Contact forces on a line: energy bounds for AAAABC with masses 1 : 3 : 4

Particles on a continuous line, at zero total momentum, have H = Σpᵢ²/2mᵢ − Σgᵢⱼ δ(xᵢ − xⱼ), with ħ = 1, masses m_A = 1, m_B = 3 and m_C = 4, and couplings g_AA = 3, g_AB = 4, g_AC = 1 and g_BC = 4. Like particles are bosons. Bound the bottom E of the spectrum of AAAABC, and test its stability.

Bounds given as decimals are rounded outwards (lower ones down, upper ones up), and decimal values of ε down. Percentages come from the printed numbers.

Pairs. If the kinetic energy is shared out as Σaᵢⱼpᵢⱼ², with pᵢⱼ conjugate to xᵢ − xⱼ, each attractive pair contributes at least −g²/4a. With μ the reduced mass, the naive a = 1/(10μ) drops the pairs' overall motion, and Hall and Post's a = (mᵢ + mⱼ)/(2μΣm) does not. Their optimized version also mixes spectators' momenta into each pᵢⱼ (particles are numbered alphabetically). Percentages are gaps to the best upper bound, relative to its size.
The attractive pairs AA, AB, AC and BC get a = (1/5, 2/15, 1/8, 7/120) and E ≥ 6 × (−45/4) + 4 × (−30) + 4 × (−2) − 480/7 = −3697/14 (156%), or a = (2/11, 8/33, 25/88, 49/264) and E ≥ 6 × (−99/8) + 4 × (−33/2) + 4 × (−22/25) − 1056/49 ≥ −165.4 (60%). With p₁₂ = (p₁ − p₂)/2, p₁₅ = (p₁ − p₅)/2 − (1/4)(p₂ + p₃ + p₄) − (5/16)p₆, p₁₆ = (p₁ − p₆)/2 − (1/6)(p₂ + p₃ + p₄) − (2/9)p₅ and p₅₆ = (p₅ − p₆)/2 + (1/8)(p₁ + p₂ + p₃ + p₄), the shares can be a = (0.2833, 0.3186, 0.08403, 0.2209), rounded down, and E ≥ −127.9 (24%).

Orderings. Cut space into the orderings of the particles, and split each contact's g into shares y and y′ for the two orderings that meet there. In one ordering, give the particles numbers u that step up by y from left to right. Completing the squares |∂ᵢΨ + 2mᵢuᵢΨ|², with Σmu shifted to 0, absorbs those shares and leaves the energy ε = −2[Σmu² − (Σmu)²/Σm], so E ≥ min ε. One choice is y = g/2. Another is Barta's, 2mᵢuᵢ = −∂ᵢ ln ψ for ψ = exp(−Σκᵢⱼ|xᵢ − xⱼ|) with κ = μg, and then ε is ψ's local energy. Mirror images are counted together.
Here κ = 3/2 (AA), 3 (AB), 4/5 (AC) and 48/7 (BC).
ordering | ε for y = g/2 | 2mu from ψ | its ε
AAAABC | −2027/11 | −83/10, −53/10, −23/10, 7/10, 36/7, 352/35 | −68.5
AAAACB | −1127/11 | −83/10, −53/10, −23/10, 7/10, −128/35, 132/7 | −112.4
AAABAC | −1541/11 | −83/10, −53/10, −23/10, −6/7, 67/10, 352/35 | −86.4
AAABCA | −127 | −83/10, −53/10, −23/10, −6/7, 296/35, 83/10 | −1325/14
AAACAB | −773/11 | −83/10, −53/10, −23/10, −184/35, 23/10, 132/7 | −233/2
AAACBA | −947/11 | −83/10, −53/10, −23/10, −184/35, 90/7, 83/10 | −8161/70
AABAAC | −1611/11 | −83/10, −53/10, −48/7, 37/10, 67/10, 352/35 | −4913/50
AABACA | −1013/11 | −83/10, −53/10, −48/7, 37/10, 296/35, 83/10 | −7459/70
AABCAA | −1037/11 | −83/10, −53/10, −48/7, 48/7, 53/10, 83/10 | −110.7
AACAAB | −955/11 | −83/10, −53/10, −48/7, −7/10, 23/10, 132/7 | −116.6
AACABA | −757/11 | −83/10, −53/10, −48/7, −7/10, 90/7, 83/10 | −116.7
ABAAAC | −1797/11 | −83/10, −90/7, 7/10, 37/10, 67/10, 352/35 | −104.2
ABAACA | −1147/11 | −83/10, −90/7, 7/10, 37/10, 296/35, 83/10 | −7873/70
ACAAAB | −127 | −83/10, −296/35, −37/10, −7/10, 23/10, 132/7 | −7867/70
BAAAAC | −2099/11 | −132/7, −23/10, 7/10, 37/10, 67/10, 352/35 | −104.1
Halving is limited by BAAAAC, where u = (0, 2, 7/2, 5, 13/2, 7) and E ≥ −2[559/2 − 45²/11] = −2099/11 (85%). Barta's choice is limited by AACABA, and gives E ≥ −116.7 (13%).

Best shares. Maximizing min ε, with y + y′ ≥ g at each contact, is a convex problem, whose solution is rounded here. The last column compares its multipliers with the orderings' probabilities in the best one-term trial state, each rounded so that they add up to 1.
ordering | y | ε | probability
AAAABC | 1.5, 1.5, 1.5, 0.997, 1.124 | −103.9 | 0.061 / 0.079
AAAACB | 1.5, 1.5, 1.5, −0.256, 2.876 | −103.9 | 0.055 / 0.053
AAABAC | 1.5, 1.5, 1.525, 3.003, −1.345 | −103.9 | 0.064 / 0.075
AAABCA | 1.5, 1.5, 1.235, 1.579, 2.345 | −103.9 | 0.110 / 0.110
AAACAB | 1.5, 1.5, 0.694, 1.256, 2.082 | −103.9 | 0.047 / 0.043
AAACBA | 1.5, 1.5, 0.621, 2.421, 1.918 | −103.9 | 0.106 / 0.094
AABAAC | 1.5, 1.938, 2.475, 1.5, −1.427 | −103.9 | 0.056 / 0.064
AABACA | 1.5, 1.741, 2.765, −0.482, 2.427 | −103.9 | 0.094 / 0.093
AABCAA | 1.5, 1.556, 2, 1.482, 1.5 | −103.9 | 0.128 / 0.120
AACAAB | 1.5, 1.646, 0.306, 1.5, 1.969 | −103.9 | 0.039 / 0.037
AACABA | 1.5, 1.562, 0.379, 2.444, 2.031 | −103.9 | 0.086 / 0.080
ABAAAC | 2.303, 2.062, 1.5, 1.5, −1.511 | −103.9 | 0.040 / 0.043
ABAACA | 2.159, 2.259, 1.5, −0.562, 2.511 | −103.9 | 0.065 / 0.062
ACAAAB | 2.598, −0.646, 1.5, 1.5, 1.841 | −103.9 | 0.030 / 0.028
BAAAAC | 1.697, 1.5, 1.5, 1.5, −1.598 | −103.9 | 0.019 / 0.019
So E ≥ −103.9, and with six decimals in y, E ≥ −103.86 (0.56%, 0.1 s).

Upper bounds. The state exp(−Σ c × gap between neighbours) is continuous if each rate c depends only on the two groups that the gap separates, and an ordering then has weight Π1/c, as does its mirror image.
Barta's ψ has c = 83/10 (A|AAABC), 132/7 (B|AAAAC), 352/35 (C|AAAAB), 68/5 (AA|AABC), 1481/70 (AB|AAAC), 1173/70 (AC|AAAB), 76/5 (BC|AAAA), 159/10 (AAA|ABC) and 716/35 (AAB|AAC), and the weighted mean of its unrounded ε gives E ≤ −102.2. Rates (8.2, 18, 12, 14, 21, 18, 17, 17, 20) give −102.73, and a sum of six such terms gives −103.28 (12 s).

Result. The same method bounds the fragments, whose energies are the break-up thresholds. For the whole cluster, −103.86 ≤ E ≤ −103.28. The thresholds obey E(AAAAB) ≥ −71.87, E(AAABC) ≥ −65.75, E(AABC) + E(AA) ≥ −41.74 and E(AAAB) + E(AC) ≥ −40.09, and the rest are no lower than the last, so AAAABC is stable by at least 31.